Weighted clusters for a compass-type model on the bilayer honeycomb lattice, K = (1, 1, 1)

Spins 1/2 with Pauli matrices σ = (X, Y, Z) sit on the infinite bilayer honeycomb lattice. Its 2D cell has four sites (A1 to A4), and A4(0,−1) is A4 shifted by (0,−1) cells. Each cell's eight bonds form three symmetry classes:
class 1, K₁ = 1: x-bonds A1–A4, A1–A4(0,−1), A2–A3, A2–A3(0,−1) (in a layer, making chains)
class 2, K₂ = 1: y-bonds A1–A4(−1,0), A2–A3(−1,0) (in a layer, making dimers)
class 3, K₃ = 1: y-bonds A1–A2, A3–A4 (rungs, making dimers)
H = Σ K σᵞᵢσᵞⱼ counts each bond once. Here γ is the bond's own axis. Bound the ground-state energy per site, e.

Bounds are rounded outwards (lower ones down, upper ones up). Gaps and percentages come from the printed numbers.

Let k₁, k₂, k₃ be the means of ⟨σᵞσᵞ⟩ over each class. Then e = k₁ + 0.5 k₂ + 0.5 k₃. A site's half of its bonds splits by axis into anticommuting sums, with norms (1, 1) at A1. Their squares add, so e ≥ −√(1² + 1²) ≥ −1.4143.

Any state bounds e from above. These repeat a unit along the given cell vectors, perhaps with commuting or disjoint gates on top, so that interval arithmetic can evaluate them on the infinite lattice.
optimized unit | repeated by | e ≤
four unentangled spins | (1,0) (0,1) | −1 + 10⁻⁶
four spins with 8 commuting gates exp(−iθSᶻSᶻ), one a bond, in local axes | (1,0) (0,1) | −1.1211
one 16-site cluster | (2,0) (0,2) | −1.1028
one 16-site cluster joined by four 3-site gates | (2,0) (0,2) | −1.1445

For Anderson's cluster bound, spread one cell's total couplings, 4 for k₁, 2 for k₂ and 2 for k₃, over the matching terms in a cluster, to make an operator W. Averaged over its symmetry copies, ⟨W⟩ = 4e in the ground state, so e ≥ λ/4 for its lowest eigenvalue λ. The weights can be tuned, and other terms added with weights that cancel over equivalent places, since neither changes that average. These are five of 38 clusters tried with tuned weights, each the best trade-off of bound and simplicity in its size range, except III, picked as a weaker contrast:
I, a class-2 bond with four of its six neighbours: A1, A4(−1,0), A2, A3(−1,0), A1(−1,1), A4(0,−1)
II, a class-3 bond with its six neighbours: A1, A2, A3(−1,0), A4(−1,0), A3, A4, A3(0,−1), A4(0,−1)
III, an octagon: A1, A2, A3, A2(1,0), A3(1,−1), A4(1,−1), A1(1,−1), A4(0,−1)
IV, a square with seven of its eight neighbours: A1, A2, A3, A4, A1(0,1), A2(0,1), A3(0,−1), A4(0,−1), A1(1,0), A2(1,0), A3(−1,0)
V, a square with its eight neighbours: A1, A2, A3, A4, A1(0,1), A2(0,1), A3(0,−1), A4(0,−1), A1(1,0), A2(1,0), A3(−1,0), A4(−1,0)

The table has certified lower bounds on e, with the number of free weights in brackets. The gap is from a row's best bound to the best trial state's energy, relative to that energy's magnitude, 1.1445.
cluster | sites | bonds by class | equal weights | tuned weights | added pair terms | added four-site terms | gap | seconds
I | 6 | 2+2+2 | −1.4517 | −1.3066 (1) | −1.3066 (3) | −1.3066 (6) | 14% | 0.3
II | 8 | 4+2+4 | −1.3442 | −1.2503 (2) | −1.2503 (6) | −1.2484 (12) | 9.1% | 0.8
III | 8 | 4+2+2 | −1.3066 | none free | none free | none free | 14% | 0.3
IV | 11 | 6+3+5 | −1.3152 | −1.2161 (11) | −1.2109 (120) | not run | 5.8% | 28
V | 12 | 6+4+6 | −1.3342 | −1.2086 (3) | −1.2086 (18) | not run | 5.6% | 2
On V, tuned weights close 66% of the gap from −1.3342 and added pair terms none.

Number the sites of V from 1 to 12. Each row's terms share its weight evenly.
for | terms | equal weight | mean in a ground state of that W | tuned weight
k₁ | 1–4, 2–3 | 4/3 | −0.718 | 2.2
k₁ | 1–8, 2–7, 3–6, 4–5 | 8/3 | −0.783 | 1.8
k₂ | 1–12, 2–11, 3–10, 4–9 | 2 | −0.540 | 2
k₃ | 1–2, 3–4 | 2/3 | −0.389 | 1.9
k₃ | 5–6, 7–8 | 2/3 | −0.430 | 0.4
k₃ | 9–10, 11–12 | 2/3 | −1.000 | −0.3
Equal weights let k₃ be −1.000 on 9–10 but −0.389 on the equivalent 1–2. Tuning gives these two terms the weights −0.15 and 0.95, and both means become −0.575 in a mixture of the tuned W's lowest states. With these rounded weights, interval Cholesky factorization proves W ≥ −4.8361, so e ≥ −1.2091. The table's −1.2086 comes from a separate certificate, with the weights tuned to seven decimals.

The best lower bound is the table's entry for V with tuned weights, whose certificate isn't printed. So −1.2086 ≤ e ≤ −1.1445, which is 0.1445 to 0.2086 below the unentangled state's −1. Diagonalizing 16 sites with periods (2,−1) (0,2) gives an uncertified −1.1883.
uncertified mean | optimum of cluster V | best trial state | difference × coefficient in e
k₁ | −0.6142 | −0.8060 | −0.1918
k₂ | −0.6136 | −0.3378 | 0.1379
k₃ | −0.5752 | −0.3392 | 0.1180
The last column adds up to 0.0641, which is cluster V's gap.

Retuning cluster IV, without added terms, at other values of K₂ gives these bounds, beside its uncertified means:
K₂ | e ≥ | k₁ | k₂ | k₃
0.25 | −1.0762 | −0.91 | −0.13 | −0.30
0.5 | −1.1018 | −0.85 | −0.28 | −0.35
0.75 | −1.1481 | −0.75 | −0.46 | −0.45
1.25 | −1.3017 | −0.51 | −0.74 | −0.67
1.5 | −1.3990 | −0.42 | −0.81 | −0.75
2 | −1.6138 | −0.30 | −0.89 | −0.84
Used as a trial state at another K₂, the original ground state has energy e + (0.5 k₂)(K₂ − 1), which can't be below that row's bound. Since e ≤ −1.1445, K₂ = 2 gives k₂ ≥ (−1.6138 + 1.1445)/0.5 ≥ −0.939 and K₂ = 0.25 gives k₂ ≤ (−1.0762 + 1.1445)/(−0.375) ≤ −0.182.